An organic radical with 13 nuclei, in a field

An electron spin 1/2 has H = 400 Sᶻ + Σ A S·I (model values, MHz) with 4 × ¹⁴N (I = 1, A = 40), 2 × ¹⁹F (I = 1/2, A = 10), 4 × ¹H (I = 1/2, A = −2) and 3 × ¹H (I = 1/2, A = −5). Bound the lowest energy E at M = Sᶻ + Σ Iᶻ = −4, 0 and 3.

Bounds are rounded outwards (lower ones down, upper ones up), and the pieces' minima and the coefficients in Hψ/ψ are rounded down. Gains and percentages come from the printed bounds.

A star of bonds has no sign problem, so by Perron–Frobenius each group's total spin K is maximal in the lowest state, K = (4, 1, 2, 3/2). Give each a piece A S·K + βSᶻ − μm, with m = Sᶻ + Kᶻ. These sum to H − μM if Σβ = 400 + 3μ, and then E ≥ μM + the sum of their minima. Their lower Breit–Rabi levels are −A/4 − μm − ½√(A²(K+½)² + 2Aβm + β²), or AK/2 ± β/2 − μm in the stretched states m = ±(K+½). With μ = 0, β = (344, 56, 0, 0) gives E ≥ −258.524 − 33.809 − 2.000 − 3.750 = −298.083 at every M.

Barta's bound is E ≥ min Hψ/ψ for any ψ > 0, with the off-diagonal elements made negative. View a group as 2K qubits with n up, and take ψ = Π zⁿ. To the diagonal energy, flip-flops add −Σ|A|z(2K − n)/2 with the electron up, and −Σ|A|n/(2z) with it down.

M = −4. The basis state Sᶻ = −1/2, Kᶻ = (1, −1, −2, −3/2) gives E ≤ −(400 + 40×1 − 10×1 + 2×2 + 5×3/2)/2 = −220.75. With μ = −18 the minima are:
  A = 40, β = 396.5, at m = 1/2: −10 + 9 − ½√(180² + 15860 + 396.5²) ≥ −227.646
  A = 10, β = −4.1, at m = −3/2 (stretched): 5 + 2.05 − 27 ≥ −19.950
  A = −2, β = −21.8, at m = −3/2: 0.5 − 27 − ½√(5² − 130.8 + 21.8²) ≥ −36.111
  A = −5, β = −24.6, at m = −1: 1.25 − 18 − ½√(10² − 246 + 24.6²) ≥ −27.465
So E ≥ −227.646 − 19.950 − 36.111 − 27.465 + 72 = −239.172. With z = (2.3, 0.21, 0.034, 0.61), Hψ/ψ is at least:
  electron up, Σn = 4: −254.061 + 66n₁ + 6.05n₂ − 0.966n₃ − 0.975n₄, least at (0, 0, 1, 3): −257.952
  electron down, Σn = 5: −120.75 − 28.696n₁ − 28.81n₂ − 28.412n₃ − 1.599n₄, least at (3, 2, 0, 0): −264.458
So E ≥ −264.458 by Barta. Diagonalizing 71 states certifies [−239.1265, −239.1264], with ⟨Kᶻ⟩ ≈ (0.95, −0.99, −2.00, −1.50).

M = 0. The basis state Sᶻ = −1/2, Kᶻ = (4, 0, −2, −3/2) gives E ≤ −(400 + 40×4 + 2×2 + 5×3/2)/2 = −285.75. With μ = −5 the minima are:
  A = 40, β = 339, at m = 7/2: −10 + 17.5 − ½√(180² + 94920 + 339²) ≥ −238.590
  A = 10, β = 64, at m = −1/2: −2.5 − 2.5 − ½√(15² − 640 + 64²) ≥ −35.336
  A = −2, β = −8, at m = −5/2 (stretched): −2 + 4 − 12.5 ≥ −10.500
  A = −5, β = −10, at m = −2 (stretched): −3.75 + 5 − 10 ≥ −8.750
So E ≥ −238.590 − 35.336 − 10.500 − 8.750 = −293.176. With z = (2.78, 2.78, 1, 1), Hψ/ψ is at least:
  electron up, Σn = 8: −363.35 + 75.6n₁ + 18.9n₂, least at (0, 1, 4, 3): −344.45
  electron down, Σn = 9: −120.75 − 27.195n₁ − 6.799n₂, least at (8, 1, 0, 0): −345.109
So E ≥ −345.109 by Barta. Diagonalizing 118 states certifies [−291.6423, −291.6422], with ⟨Kᶻ⟩ ≈ (3.98, 0.004, −2.00, −1.50).

M = 3. The basis state Sᶻ = −1/2, Kᶻ = (4, 1, 0, −3/2) gives E ≤ −(400 + 40×4 + 10×1 + 5×3/2)/2 = −288.75. With μ = 0.9 the minima are:
  A = 40, β = 325, at m = 7/2: −10 − 3.15 − ½√(180² + 91000 + 325²) ≥ −252.433
  A = 10, β = 53, at m = 1/2: −2.5 − 0.45 − ½√(15² + 530 + 53²) ≥ −32.800
  A = −2, β = 19, at m = −1/2: 0.5 + 0.45 − ½√(5² + 38 + 19²) ≥ −9.346
  A = −5, β = 5.7, at m = −2 (stretched): −3.75 − 2.85 + 1.8 ≥ −4.800
So E ≥ −252.433 − 32.800 − 9.346 − 4.800 + 2.7 = −296.679. With z = (4.07, 19.3, 102, 1.66), Hψ/ψ is at least:
  electron up, Σn = 11: −1143.9 + 101.4n₁ + 101.5n₂ + 101n₃ + 1.65n₄, least at (4, 0, 4, 3): −329.35
  electron down, Σn = 12: −120.75 − 24.915n₁ − 5.26n₂ + 0.99n₃ + 0.993n₄, least at (8, 2, 2, 0): −328.61
So E ≥ −329.35 by Barta. Diagonalizing 91 states certifies [−294.5434, −294.5433], with ⟨Kᶻ⟩ ≈ (3.99, 1.00, 0.00, −1.50).

Each bound's distance from the upper end of E's enclosure, relative to that end's gain below the basis state. The last two bounds optimize a log ψ that is quadratic in the n's:
M | gain | pieces | Barta | quadratic, lower | quadratic, upper
−4 | 18.3764 | 0.25% | 138% | −239.1265 (<0.01%) | −239.1264 (<0.01%)
0 | 5.8922 | 26% | 907% | −292.39 (13%) | −291.6420 (<0.01%)
3 | 5.7933 | 37% | 601% | −294.89 (6.0%) | −294.5432 (<0.01%)